Effective mass along ∇z from the ground state's density, in a tetragonal lattice with space group P4₁22

In the infinite continuum, H = −∇² + (∇²√ρ)/√ρ has ground state √ρ, where

ρ = 1 − 0.35 C₁ − 0.25 C₂
C₁ = cos x + cos y
C₂ = sin x sin z − sin y cos z

The coordinates are the phases of the reciprocal basis vectors, in which ∇² = ∂x² + ∂y² + 1.5∂z². For small k along ∇z the lowest band is φ|k|². Bound φ = m/m*, which is also a mean-field condensate's superfluid fraction at this density.

Bounds are rounded outwards (lower ones down, upper ones up). Percentages come from the printed numbers.

For periodic u, the state √ρ exp(iκ(z + u)) has energy κ²J, where J = ⟨ρ|∇(z + u)|²⟩ is a mean over the cell. The best u is exact to order κ², so φ = min J/1.5. Subdividing the cell proves 0.21 ≤ ρ ≤ 1.79, so φ ≥ 0.21. By Cauchy–Schwarz, any conserved current also gives a lower bound. A uniform one gives φ ≥ 1/⟨1/ρ⟩ ≥ 0.79, and straight streamlines (Leggett) the mean of each line's harmonic mean, φ ≥ 0.96. At fixed z, ρ averages to 1, so no u(z) improves on φ ≤ 1.

Any u has a residual r = ∇·ρ∇(z + u), and correcting it would lower J by exactly ⟨r (−∇·ρ∇)⁻¹ r⟩. Replacing ρ there by its extremes puts the minimum between J − R/0.21 and J − R/1.79, where R = ⟨r (−∇²)⁻¹ r⟩. These five waves are needed, with −∇²f = tf:

wave | t | mean square
f₁ = sin x cos z + sin y sin z | 2.5 | 1/2
f₂ = cos x sin y sin z + sin x cos y cos z | 3.5 | 1/4
f₃ = sin 2x cos z + sin 2y sin z | 5.5 | 1/2
f₄ = sin x sin y cos 2z | 8 | 1/8
f₅ = cos 2x sin 2z − cos 2y sin 2z | 10 | 1/2

∇z·∇C₁ = 0 and ∇z·∇C₂ = 1.5 f₁. So u = 0 has r = −0.375 f₁ and R = 0.375²×(1/2)/2.5 ≈ 0.02813, giving 0.910 ≤ φ ≤ 0.990, which gains nothing from below. Next vary u in f₁.

−∇·(C₁∇f₁) = (5/2) f₂ + (7/4) f₃
−∇·(C₂∇f₁) = −4 f₄ − (5/4) f₅

With coefficient c₁, J = 1.5 + 0.375 c₁ + 1.25 c₁². Near its minimum, u = −0.15 f₁ has J ≈ 1.47188 and
r = −0.13125 f₂ − 0.091875 f₃ + 0.15 f₄ + 0.046875 f₅.
Then R ≈ 0.00246 (50% from f₂, 31% from f₃, 14% from f₄ and the rest from f₅), so 0.9734 ≤ φ ≤ 0.9804. The best u has the symmetry of ∇z·∇ρ, and all such waves up to a cutoff give:

symmetrized waves in u | J/1.5 ≤ | φ ≥ | φ ≤ | width/(1 − φ) | time
1 with t ≤ 2.5 | 0.9813 | 0.9734 | 0.9804 | 33% | 1 ms
3 with t ≤ 5 | 0.9804 | 0.9758 | 0.9799 | 20% | 1 ms
7 with t ≤ 7 | 0.9797 | 0.9776 | 0.9795 | 9.1% | 0.8 ms
16 with t ≤ 11.5 | 0.97916 | 0.97892 | 0.97914 | 1.1% | 0.9 ms
36 with t ≤ 20 | 0.979101 | 0.979054 | 0.979095 | 0.20% | 0.9 ms
80 with t ≤ 33.5 | 0.9790859 | 0.9790823 | 0.9790855 | 0.015% | 2 ms
177 with t ≤ 56 | 0.97908467 | 0.97908445 | 0.97908464 | 0.00091% | 3 ms

So 1.02136215 ≤ m*/m ≤ 1.02136236. Second order in ρ − 1 gives 1 − 0.02813/1.5, which is provably too high, by about 10% of 1 − φ. Along ∇x, φ lies in [0.9256, 0.9257], so that direction is heavier.

Changing the modulation gives:

ρ | second order | certified φ
1 − 0.175 C₁ − 0.125 C₂ | 0.9953 | [0.9952, 0.9953]
1 − 0.25 C₂ | 0.9813 | [0.9809, 0.9810]
1 − 0.35 C₁ | 1 | 1